Enclosing the natural occupation numbers of CH₂CHCHCHCHO

C₅H₆O is the planar all-trans zigzag CH₂–CH–CH–CH–CH–O, numbered 1 to 6 in that order. Its chain bonds lie in the yz plane at ±30° to +y, with the even atoms towards +z, and all its angles are 120°. It has C1–C2 = 1.35, C2–C3 = 1.46, C3–C4 = 1.36, C4–C5 = 1.47, C5–O6 = 1.22 and C–H = 1.09 Å. Ĥ is the Coulomb Hamiltonian of 6 π electrons (38 more are frozen) in 6 orbitals: π₁² π₂² π₃² of Hartree–Fock (RHF) in cc-pVDZ, and the 3 virtual π combinations closest to the STO-3G space. Its rounded integrals define a finite-basis problem, not the continuum one. Energies are in mEh, with totals counted from E(RHF) = −267.669 Eh. The Fock levels are π₁ −531 (46% on O6), π₂ −453 (32% on C2), π₃ −336, π₄ 145 (26% on C3), π₅ 286 (30% on C5) and π₆ 386. Percentages are uncertified weights of orbitals on atoms and, below, of vectors in excitations i → a of the RHF determinant (only the largest are listed).

ψ is the lowest of 175 ¹A′ states (in Cs), and n₁ ≥ … ≥ n₆ are the eigenvalues of its spin-summed one-electron density matrix. Given sharp floors L under its energy and β under the next level, bound them from the energies E and occupations of trial states φ: Ritz vectors in the Hartree–Fock determinant's Krylov spaces. Bounds are rounded outwards. Widths are taken from the printed bounds; other table entries, intermediate steps and diagnostics use unrounded values.

As an exception, sums of occupations come from their rounded bounds. The margin (±) from Weyl's inequality is rounded up.

The second ¹A′ level (21% π₃² → π₄²), rounded down, is β = 234. A verified Cholesky factorization of Ĥ − β plus a rank-one term proves that only ψ lies below it (this step needs the whole matrix, and is not timed below). A converged Temple bound gives L ≈ −78.93847. By Eckart, the angle between φ and ψ has sin²θ ≤ (E − L)/(β − L). Half of any orbital's occupation is a probability, sin²α, and no measurement separates two states by more than their angle, so α moves by at most θ. By min–max this holds for each n_k.

Krylov 4 lies 0.64012 above L, so θ ≤ arcsin √(0.64012/312.938) ≈ 0.04525. Its n₄ = 0.0993 has α = 0.2247, so ψ's lies between 2 sin²(0.2247 − θ) and 2 sin²(0.2247 + θ), in [0.063, 0.143]. Its n₃ = 1.9123 has α = 1.3598, so ψ's lies between 2 sin²(1.3598 − θ) and 2 sin²(1.3598 + θ), in [1.871, 1.946]. Weyl's inequality with the trace distance gives only n₄ = 0.0993 ± 0.0905. The last column divides by the uncertified true n₄ = 0.105.
φ | dimension | ms to find φ | E − L | θ ≤ | true θ (uncertified) | n₃ of φ | of ψ | n₄ of φ | of ψ | width/n₄
RHF | 1 | <0.1 | 78.9 | 0.527 | 0.33 | 2 | [1.495, 2] | 0 | [0, 0.505] | 4.8
Krylov 2 | 2 | 0.2 | 9.73 | 0.178 | 0.12 | 1.9401 | [1.763, 2] | 0.0634 | [0, 0.244] | 2.3
Krylov 4 | 4 | 0.4 | 0.640 | 0.0453 | 0.035 | 1.9123 | [1.871, 1.946] | 0.0993 | [0.063, 0.143] | 0.76
Krylov 6 | 6 | 0.5 | 0.0510 | 0.0128 | 0.0099 | 1.9051 | [1.893, 1.916] | 0.1049 | [0.093, 0.117] | 0.23
Krylov 8 | 8 | 0.6 | 0.00345 | 0.00332 | 0.0023 | 1.9049 | [1.9020, 1.9077] | 0.1050 | [0.1020, 0.1080] | 0.057

With Krylov 8's θ ≤ 0.00332:
occupation | φ's natural orbital | in φ | α | in ψ
n₁ | 63% π₁ | 1.9487 | 1.4099 | [1.9465, 1.9508]
n₂ | 61% π₂ | 1.9343 | 1.3885 | [1.9318, 1.9366]
n₃ | 95% π₃ | 1.9049 | 1.3510 | [1.9020, 1.9077]
n₄ | 99% π₄ | 0.1050 | 0.2311 | [0.1020, 0.1080]
n₅ | 99% π₅ | 0.0625 | 0.1776 | [0.0601, 0.0648]
n₆ | 100% π₆ | 0.0448 | 0.1502 | [0.0428, 0.0468]

The weak occupations, from n₄ on, add up to [0.204, 0.220], while 6 less the others gives [0.204, 0.220]. Between 0.02 and 1.98, a common rule for choosing active orbitals, lie n₁ to n₆, and provably no others. Lowering L by 0.1 would widen n₄ to [0.089, 0.122], by 1 to [0.060, 0.162] and by 10 to [0.005, 0.315].

Varying C2–C3, with new orbitals, Krylov 8 gives:
C2–C3 | E − L | β − L | θ ≤ | n₃ of φ | of ψ | n₄ of φ | of ψ
1.30 Å | 0.00766 | 292 | 0.00512 | 1.8895 (π₃) | [1.8848, 1.8942] | 0.1202 (π₄) | [0.1153, 0.1251]
1.46 Å | 0.00345 | 313 | 0.00332 | 1.9049 (π₃) | [1.9020, 1.9077] | 0.1050 (π₄) | [0.1020, 0.1080]
1.60 Å | 0.00191 | 331 | 0.00241 | 1.9103 (π₃) | [1.9082, 1.9123] | 0.0989 (π₄) | [0.0968, 0.1010]
1.80 Å | 0.00111 | 353 | 0.00178 | 1.9128 (π₃) | [1.9113, 1.9143] | 0.0953 (π₄) | [0.0938, 0.0969]

So n₄ falls at each step up to 1.60 Å.